Magnetization steps of spins 1 on a closed ladder of 4 rungs with crossed diagonals

All 8 sites have spin s = 1. H = Σ J Sᵢ·Sⱼ over 20 bonds:
J = 3 on 1–5, 2–6, 3–7, 4–8
J = 1 on 1–2, 1–4, 1–6, 1–8, 2–3, 2–5, 2–7, 3–4, 3–6, 3–8, 4–5, 4–7, 5–6, 5–8, 6–7, 7–8
Bound the lowest energy E(S) of each total spin. With M the total Sᶻ, which M are provably the ground state's in H − hM?

Bounds on E(S) are rounded outwards (lower ones down, upper ones up). Gaps, steps and percentages come from the printed numbers.

The polarized state has E(8) = 16×1 + 4×3 = 28. A magnon Σ uᵢS⁻ᵢ lowers this by ε if εuᵢ = Σⱼ J sⱼ(uᵢ − uⱼ). Here Σⱼ J sⱼ is 7 on every site, which leads to ε(ε − 4)²(ε − 8)(ε − 10)⁴ = 0. The largest ε is 10 (4-fold). With each spin split into 2s spins 1/2, magnons are bosons whose hard cores and SᶻSᶻ repulsion (J > 0) only raise the energy, so E(8 − k) ≥ 28 − 10k, and ε is the saturation field. A mode with this ε has u = 1 on {1} and −1 on {5}, and 0 elsewhere. Another lives on {3,7}. No bond joins these sets, so the bound is attained for k ≤ 2, and M jumps by at least 2 at h = 10.

For S = 4, split H − 5M into solvable pieces, whose minima add up to a lower bound. S(A) sums the spins on the sites A, and a ⊗ b → c gives the sizes of two spins and of their sum. M′ is a piece's own M:
  S₁·S₅ − M′ is least at 1 ⊗ 1 → 0: −2 − 1×0 = −2; likewise S₂·S₆, S₃·S₇ and S₄·S₈
  0.5 S(1,2,5,6)² − 2M′ is least at spin 1: 0.5×2 − 2×1 = −1; likewise S(1,4,5,8)², S(2,3,6,7)² and S(3,4,7,8)²
Bonds in several pieces get their full J: 3×1 = 3 on 1–5 (and bonds equivalent by symmetry). The pieces' fields total 2×2 + 1 = 5 on every site. Subtract the squares' s(s+1) terms, 16. The sum is −4×2 − 4×1 − 16 = −28, so at M = S, E(S) ≥ −28 + 5S.

A moment bound minimizes ⟨H⟩ requiring only ⟨O†O⟩ ≥ 0 for spin polynomials O of a given degree (at degree 3, scalars and vectors on connected sites), and that S² acts as S(S+1) in the moments used. From degree 2 it also uses two facts about a sector's lowest state: ⟨[H, Sᵢ·Sⱼ×Sₖ]⟩ = 0, and ⟨[O, [H, O]]⟩ ≥ 0 for O = Σ c Sᵢ·Sⱼ. At S = 4 the sizes are 3 (<0.1 s), 22 (<0.1 s) and 89 (0.1 s) moments. Certified bounds on E(S), with the pieces retuned for each S:
S | multiplets | magnons ≥ | pieces ≥ | degree 1 ≥ | degree 2 ≥ | degree 3 ≥ | trial ≤
7 | 7 | 18.000 | 18.000 | 10.999 | 17.124 | 17.995 | 18.000
6 | 28 | 8.000 | 8.000 | 2.249 | 7.499 | 7.999 | 8.000
5 | 76 | −2.000 | 0.000 | −5.251 | −0.876 | −0.319 | 0.001
4 | 154 | −12.000 | −8.000 | −11.501 | −8.001 | −8.001 | −7.999
3 | 238 | −22.000 | −13.000 | −16.501 | −13.876 | −13.259 | −12.999
2 | 280 | −32.000 | −18.000 | −20.251 | −18.501 | −18.001 | −17.999
1 | 232 | −42.000 | −21.000 | −22.751 | −21.864 | −21.045 | −20.999
0 | 91 | −52.000 | −24.000 | −24.001 | −24.001 | −24.001 | −23.999

Relative to the spectrum's width, about 28 + 23.999 = 51.999, the worst gaps to the trial energies are 54% for magnons (at S = 0), mere rounding for pieces, 13% for degree 1 (at S = 7), 1.7% for degree 2 (at S = 3) and 0.62% for degree 3 (at S = 5).

M = S is lowest wherever its trial energy − hS is below the lower bound − hS′ of every other spin S′. That proves these steps below saturation:
  M = 0 between h = 0 and −21 + 23.999 = 2.999
  M = 2 between h = −17.999 + 21 = 3.001 and −13 + 17.999 = 4.999
  M = 4 between h = −7.999 + 13 = 5.001 and 0 + 7.999 = 7.999
  M = 6 between h = 8 + 0 = 8 and 18 − 8 = 10
The widest of these, at M = 0, spans 30% of the saturation field. The table leaves M = 1, 3 and 5 undecided.